Boundary terms in a cluster bound for the Kondo lattice model on the chain at n = 2/3

Spin-½ electrons move on an infinite one-dimensional lattice. Each site i also has a localized spin ½, labelled i′. The bonds are j–(j+1). Each site has two bonds.

  H = −Σ_bonds t T_ij + Σ_sites J_K S_i·S_i′,

with T_ij = Σ_σ (c†_iσ c_jσ + h.c.), n_i = n_i↑ + n_i↓ and S_i the spin at i. Here t = 1 and J_K = 1. There are n = 2/3 electrons per site, and e is the ground-state energy per site.

Take 4 consecutive sites, numbered 1 to 4. Which equalities between the means of equivalent operators raise its lower bound on e most, once the weights of H's own terms are optimized?

Bounds are rounded outwards (lower ones down, upper ones up). Gaps and percentages come from the printed numbers.

Averaging a ground state over the lattice's symmetries keeps its energy and gives equivalent terms equal means. So if a cluster operator h has the same total coefficient, for each type of term, as one cell of H − μ Σ n_i, then e − (2/3)μ = ⟨h⟩, which is at least the lowest level λ of h over all sectors of particle number and Sᶻ. Each bound has its own best μ, and a cluster's means refer to a mixture of the lowest states of h with the right density. The cluster has the bonds 12 23 34. Equal weights give
  h = −(1/3)(T_12 + T_23 + T_34) + 0.25(S_1·S_1′ + S_2·S_2′ + S_3·S_3′ + S_4·S_4′) − μ[0.25(n_1 + n_2 + n_3 + n_4)],
and e ≥ −1.3371 at μ ≈ −1.12. The largest sector has 346 states. Some of the means that should agree are (uncertified)
  S_1·S_1′ −0.245, S_2·S_2′ −0.138;
  T_12 1.130, T_23 1.176;
  n_1 0.558, n_2 0.776.
The optimized weights, at μ = −1.07, round to
  h = −0.5(T_12 + T_34)/2 − 0.5 T_23 + 0.11(S_1·S_1′ + S_4·S_4′)/2 + 0.89(S_2·S_2′ + S_3·S_3′)/2 + 0.14(n_1 + n_4)/2 + 0.93(n_2 + n_3)/2.
With 0, 1, 2, … electrons the lowest levels are about 0.00, −0.42, −0.560, −0.563, −0.541, −0.35, −0.03, 0.87, 2.14. The proved minimum gives e ≥ −0.5632 − 1.07 × 2/3 ≥ −1.2766. A separate certificate, not shown, has less rounded coefficients, and its own minimum over all particle numbers gives −1.2755.

Upper bounds come from trial states. Uncorrelated sites, filled at random so as to minimize just the on-site terms, have energy −0.5. A Fermi sea among frozen local spins (hardly any net spin) gives e ≤ −1.1277. Matrix-product states of bond dimension 16, 40 and 100 give e ≤ −1.1877, −1.1941 and −1.1948, the last with Sᶻ = 1/6 per cell. A gap is the distance from a lower bound to −1.1948, relative to the energy −0.5 + 1.1948 = 0.6948 gained over the uncorrelated sites.

If operators F and G are equivalent in the lattice, a multiple of F − G may be added to h, and the best one forces ⟨F⟩ = ⟨G⟩. Below, operators are averaged over the permutations generated by (1 4)(2 3). We write d_i = n_i↑ n_i↓ and S_ij = ½ c†_i σ c_j + h.c. (σ being the Pauli matrices). For the five types of operator whose means disagree most, among simple ones on up to three orbitals, imposing just the most violated relation gives
  S_1′·S_2′ − S_2′·S_3′, with mean 0.482: e ≥ −1.2720;
  n_2 S_3′·S_4′ − n_1 S_2′·S_3′, with mean 0.334: e ≥ −1.2727;
  n_2 S_1′·S_2′ − n_2 S_2′·S_3′, with mean 0.321: e ≥ −1.2720;
  S_2′·S_23 − S_2′·S_12, with mean 0.235: e ≥ −1.2632;
  S_2·S_3′ − S_1·S_2′, with mean 0.147: e ≥ −1.2664.
Each step below makes such trials and keeps the best, reoptimizing all coefficients.
step | F | G | ⟨F⟩, ⟨G⟩ before | both after | lower bound | its rise as a share of the starting gap
1 | S_2′·S_23 | S_2′·S_12 | −0.037, −0.272 | −0.135 | −1.2632 | 15%
2 | n_1 S_2′·S_3′ | n_2 S_3′·S_4′ | 0.107, −0.064 | 0.082 | −1.2619 | 1.6%
3 | n_1 S_1′·S_3′ | n_2 S_2′·S_4′ | −0.026, −0.087 | −0.121 | −1.2609 | 1.2%
4 | S_1′·S_2′ | S_2′·S_3′ | 0.069, −0.012 | 0.004 | −1.2597 | 1.5%
5 | d_2 S_2′·S_3′ | d_1 S_1′·S_2′ | −0.003, −0.023 | −0.004 | −1.2591 | 0.7%
6 | S_1·S_2′ | S_1′·S_2 | −0.0002, −0.017 | −0.010 | −1.2588 | 0.4%
7 | n_1 S_2·S_2′ | n_2 S_3·S_3′ | −0.075, −0.081 | −0.078 | −1.2586 | 0.2%
8 | n_2 S_4·S_4′ | n_1 S_3·S_3′ | −0.126, −0.132 | −0.128 | −1.2585 | 0.1%
9 | n_2 S_2′·S_4 | n_1 S_1′·S_3 | 0.004, −0.009 | −0.003 | −1.2583 | 0.2%
10 | S_2·S_3′ | S_1·S_2′ | −0.006, −0.011 | −0.009 | −1.2582 | 0.1%
11 | n_1 T_23 | n_2 T_34 | 0.568, 0.563 | 0.565 | −1.2581 | 0.1%
12 | n_2 S_1′·S_2′ | n_1 S_1′·S_2′ | −0.010, −0.015 | −0.008 | −1.2581 | 0%

Optimizing the weights of H's terms imposes 3 relations and gives −1.2755. Whole families (on any orbitals, primed or not), with P_ij = c†_i↑ c†_i↓ c_j↓ c_j↑ + h.c., X_ij = Σ_σ (c†_iσ c_jσ + h.c.) n_i,−σ, Y_ij = Σ_σ (c†_iσ c_jσ + h.c.)(n_i,−σ − n_j,−σ)² and R_kij = c†_k↑ c†_k↓ (c_i↓ c_j↑ + c_j↓ c_i↑) + h.c., add to that:
family | more relations | lower bound | share of that gap closed
+ n_k S_i·S_j | 14 | −1.2588 | 21%
+ S_k·S_ij | 5 | −1.2621 | 17%
+ S_i·S_j | 5 | −1.2655 | 12%
+ d_k S_i·S_j | 14 | −1.2663 | 11%
+ Y_ij | 1 | −1.2698 | 7.1%
+ X_ij | 3 | −1.2701 | 6.7%
+ n_i d_j | 3 | −1.2717 | 4.7%
+ P_ij | 1 | −1.2734 | 2.6%
+ n_i n_j | 1 | −1.2743 | 1.5%
+ d_k T_ij | 1 | −1.2753 | 0.2%
+ n_k T_ij | 1 | −1.2753 | 0.2%
+ the families on up to two orbitals together | 16 | −1.2629 | 16%
+ the families on up to three orbitals together | 52 | −1.2566 | 23%
The first eight families' largest mismatches at the optimized weights are n_2 S_3′·S_4′ −0.013 against n_1 S_2′·S_3′ −0.347; S_2′·S_23 −0.037 against S_2′·S_12 −0.272; S_1′·S_2′ −0.027 against S_2′·S_3′ −0.509; d_2 S_1′·S_2′ −0.006 against d_2 S_2′·S_3′ −0.057; Y_23 0.668 against Y_12 0.564; X_23 0.347 against X_21 0.289; n_1 d_2 0.017 against n_2 d_3 0.008; P_23 0.145 against P_12 0.123.
The families d_i, R_kij and d_i d_j, with three relations in all, gain next to nothing alone and have no row. The last row took 3 s from a warm start, and the twelve chosen relations reach 92% of its gain over their starting point.

The gap 0.0618 of the best bound splits among the terms of H by the difference of their uncertified means:
term | coefficient per site | mean in the bound | in the best trial state | part of the gap
S_i·S_i′ | 1 | −0.170 | −0.214 | −0.044
T_ij | −1 | 1.086 | 0.980 | 0.106

Result: −1.2566 ≤ e ≤ −1.1948, a gap of 8.9%. The lower bound comes from adding the families on up to three orbitals together, by a separate certificate that is not shown. The best mean-field energy found, −1.1277, is too high by 0.0671 to 0.1289.